The lowest D° level of charges −1, −1, +3/2 with masses 4, 1, ∞, by a spectral homotopy

Particles 1, 2 and 3 have charges −1, −1, +3/2 and masses 4, 1, ∞, and move in continuous space. With ħ = 1,
H = p₁²/8 + p₂²/2 − 1.5/r₁ − 1.5/r₂ + 1/r₁₂,
where r₁ and r₂ are measured from particle 3.
The D° sector has L = 2 and odd parity. It has no s orbitals, so its continuum starts at E∞ = −1.125, the 2p energy of the pair (1, 3). Enclose its lowest level E₁, relative to the binding energy B₁ = E∞ − E₁, taking the bound on E₂ from a homotopy.

Bounds and the final ranges are rounded outwards (lower ends down, upper ends up), but Ritz values along the path to the nearest. Gaps, shortfalls and margins come from the printed numbers, unless stated otherwise.

The start. Dropping 1/r₁₂ leaves the hydrogenic H(0), whose lowest D° levels are at least −1.25000 (2p3d), −1.19532 (2p4d), −1.17000 (2p5d), −1.15625 (2p6d), −1.14796 (2p7d), −1.14258 (2p8d), −1.13889 (2p9d), −1.13625 (2p10d) and −1.13430 (2p11d).

The homotopy. H(t) = H(0) + t × 1/r₁₂ increases with t, so a lower bound on a level holds for all later t. Each step picks a t at which level j is still under the known bound ρ on level j + 1, and bounds level j by Temple's inequality, Eⱼ ≥ ⟨H⟩ − σ²/(ρ − ⟨H⟩), for a function of 161 terms with variance σ². It starts from H(0)'s level 9, and rounds each bound down:
t | known | ⟨H(t)⟩ | σ² | new
0.135 | E₉ ≥ −1.1343 | −1.134320 | 1.08e-10 | E₈ ≥ −1.13433
0.27 | E₈ ≥ −1.13433 | −1.134347 | 2.70e-10 | E₇ ≥ −1.13437
0.405 | E₇ ≥ −1.13437 | −1.134380 | 3.81e-10 | E₆ ≥ −1.13442
0.535 | E₆ ≥ −1.13442 | −1.134520 | 4.17e-10 | E₅ ≥ −1.13453
0.67 | E₅ ≥ −1.13453 | −1.134591 | 3.70e-10 | E₄ ≥ −1.1346
0.805 | E₄ ≥ −1.1346 | −1.134689 | 2.63e-10 | E₃ ≥ −1.1347
0.94 | E₃ ≥ −1.1347 | −1.134834 | 1.55e-10 | E₂ ≥ −1.13484
So the index falls from 9 to 2, and that level's Ritz value at t = 1 is −1.13284.

The lowest Ritz values along the path, in the homotopy's space of 161 terms:
t | E₁ | E₂ | E₃ | E₄ | E₅
0 | −1.25000 | −1.19531 | −1.17000 | −1.15625 | −1.14796
0.25 | −1.21202 | −1.17392 | −1.15630 | −1.14673 | −1.14096
0.5 | −1.18079 | −1.15635 | −1.14505 | −1.13892 | −1.13522
0.75 | −1.15640 | −1.14264 | −1.13628 | −1.13283 | −1.13075
1 | −1.13895 | −1.13284 | −1.13001 | −1.12848 | −1.12750

Temple and Lehmann. Take the bound on E₂ as ρ = −1.13484. No level lies between E₁ and ρ, so (H − E₁)(H + 1.13484) ≥ 0. Any ψ with ⟨H⟩ < −1.13484 and variance σ² then gives E₁ ≥ ⟨H⟩ − σ²/(−1.13484 − ⟨H⟩). Temple's bound uses the lowest Rayleigh–Ritz function, and Lehmann's the function that maximizes the right-hand side, among
ψ = [Aw₂P(Ω) + Aw₁P(Ω − 2)] exp(−3r₁ − 0.22r₂) + [Aw₂P(Ω − 2) + Aw₁P(Ω − 3)] exp(−3r₁ − 0.81r₂) + [Aw₂P(Ω − 1) + Aw₁P(Ω − 2)] exp(−3.5r₁ − 3.5r₂),
where wⱼ = xⱼ + iyⱼ, A = w₁z₂ − z₁w₂, and each P(n) is any polynomial of degree n in r₁, r₂, r₁₂ (absent for n < 0). For φ = Aw₂ exp(−3r₁ − 0.22r₂), with θᵢ the angle at particle i,
Hφ/φ ≈ −1.1492 − 0.84/r₂ + 1/r₁₂,
[H, r₁₂]φ/φ ≈ −3.5/r₁₂ + 0.75 cos θ₁ + 0.22 cos θ₂ + w₁/(w₂r₁₂),
so a factor 1 + 0.4r₁₂ cancels φ's pole at r₁₂ = 0. The table gives the Ritz upper bound, that function's variance, the two lower bounds, and the gap from Lehmann to Ritz.
Ω | terms | Ritz | σ² | Temple | Lehmann | gap/B₁ | seconds
0 | 1 | −1.13758 | 4.17e-5 | −1.153 | −1.153 | 1.1 | 0.01
1 | 5 | −1.13882 | 5.98e-6 | −1.1404 | −1.1401 | 0.092 | 0.02
2 | 17 | −1.13894 | 2.13e-6 | −1.13946 | −1.13924 | 0.022 | 0.09
3 | 43 | −1.138947 | 2.67e-7 | −1.139013 | −1.138980 | 0.0024 | 0.2
4 | 89 | −1.1389482 | 1.58e-8 | −1.1389521 | −1.1389503 | 1.5e-4 | 0.5
5 | 161 | −1.138948226 | 5.51e-10 | −1.13894837 | −1.138948292 | 4.7e-6 | 1
Interval arithmetic certifies −1.138948292 ≤ E₁ ≤ −1.138948226, and the upper bound gives the scale B₁ ≈ 0.01395.

A certificate of 8 terms:
ψ = (1 + 0.0983r₂ + 0.00937r₁₂ − 0.0105r₁r₂ + 0.0105r₁r₁₂ + 0.0000951r₂³ − 0.00000285r₁r₁₂²) Aw₂ exp(−3r₁ − 0.22r₂) + (0.453r₁₂) Aw₂ exp(−3r₁ − 0.81r₂)
has ⟨H⟩ ≈ −1.138936 and σ² ≈ 1.06e-6. Subtracting 1.06e-6/0.004096 gives E₁ ≥ −1.13920, which is 0.018 B₁ short of the upper bound. Refitting without each term in turn, with unrounded coefficients, multiplies the shortfall by 5.4, 4.0, 1.4, 1.6, 1.6, 1.8, 1.0, 1.7.

Where the slack in E₁ is. By quadrature, each range of the larger distance holds these shares of the Ritz function's probability and variance:
max(r₁, r₂) | probability at Ω = 4 | σ² at Ω = 2 | σ² at Ω = 4
below 0.3 | < 0.1% | 0.9% | 2.0%
0.3 to 3 | < 0.1% | 44.3% | 52.2%
3 to 20 | 50.5% | 43.5% | 32.3%
20 to 50 | 49.2% | 10.9% | 10.8%
above 50 | 0.3% | 0.4% | 2.7%

What the starting level buys:
start at t = 0 | steps in t | E₂ ≥ | margin over E₁'s upper bound, in B₁
E₂ ≥ −1.19532 | none | −1.19532 | too low
E₃ ≥ −1.17 | 0.3 | −1.17013 | too low
E₄ ≥ −1.15625 | 0.25, 0.5 | −1.15658 | too low
E₅ ≥ −1.14796 | 0.21, 0.425, 0.635 | −1.14848 | too low
E₆ ≥ −1.14258 | 0.185, 0.37, 0.555, 0.74 | −1.14312 | too low
E₇ ≥ −1.13889 | 0.165, 0.33, 0.495, 0.66, 0.825 | −1.1393 | too low
E₈ ≥ −1.13625 | 0.145, 0.295, 0.44, 0.59, 0.74, 0.89 | −1.13668 | 0.16
E₉ ≥ −1.1343 | 0.135, 0.27, 0.405, 0.535, 0.67, 0.805, 0.94 | −1.13484 | 0.29
For comparison, Bazley's method, which replaces 1/r₁₂ by the inverse of the matrix of r₁₂ on 8 hydrogenic states, gives E₂ ≥ −1.13430, a margin of 0.33 B₁.

What follows. Far out, particle 2 feels −0.5/r, so B = 0.125/ν² defines an effective quantum number ν. The last 2 columns show how far each lower bound falls short of the best upper one, divided by that level's scale.
k | Bₖ | ν | H(0) | Lehmann
1 | 0.013948226 to 0.013948292 | 2.9936 to 2.9937 | 8.0 | 4.7e-6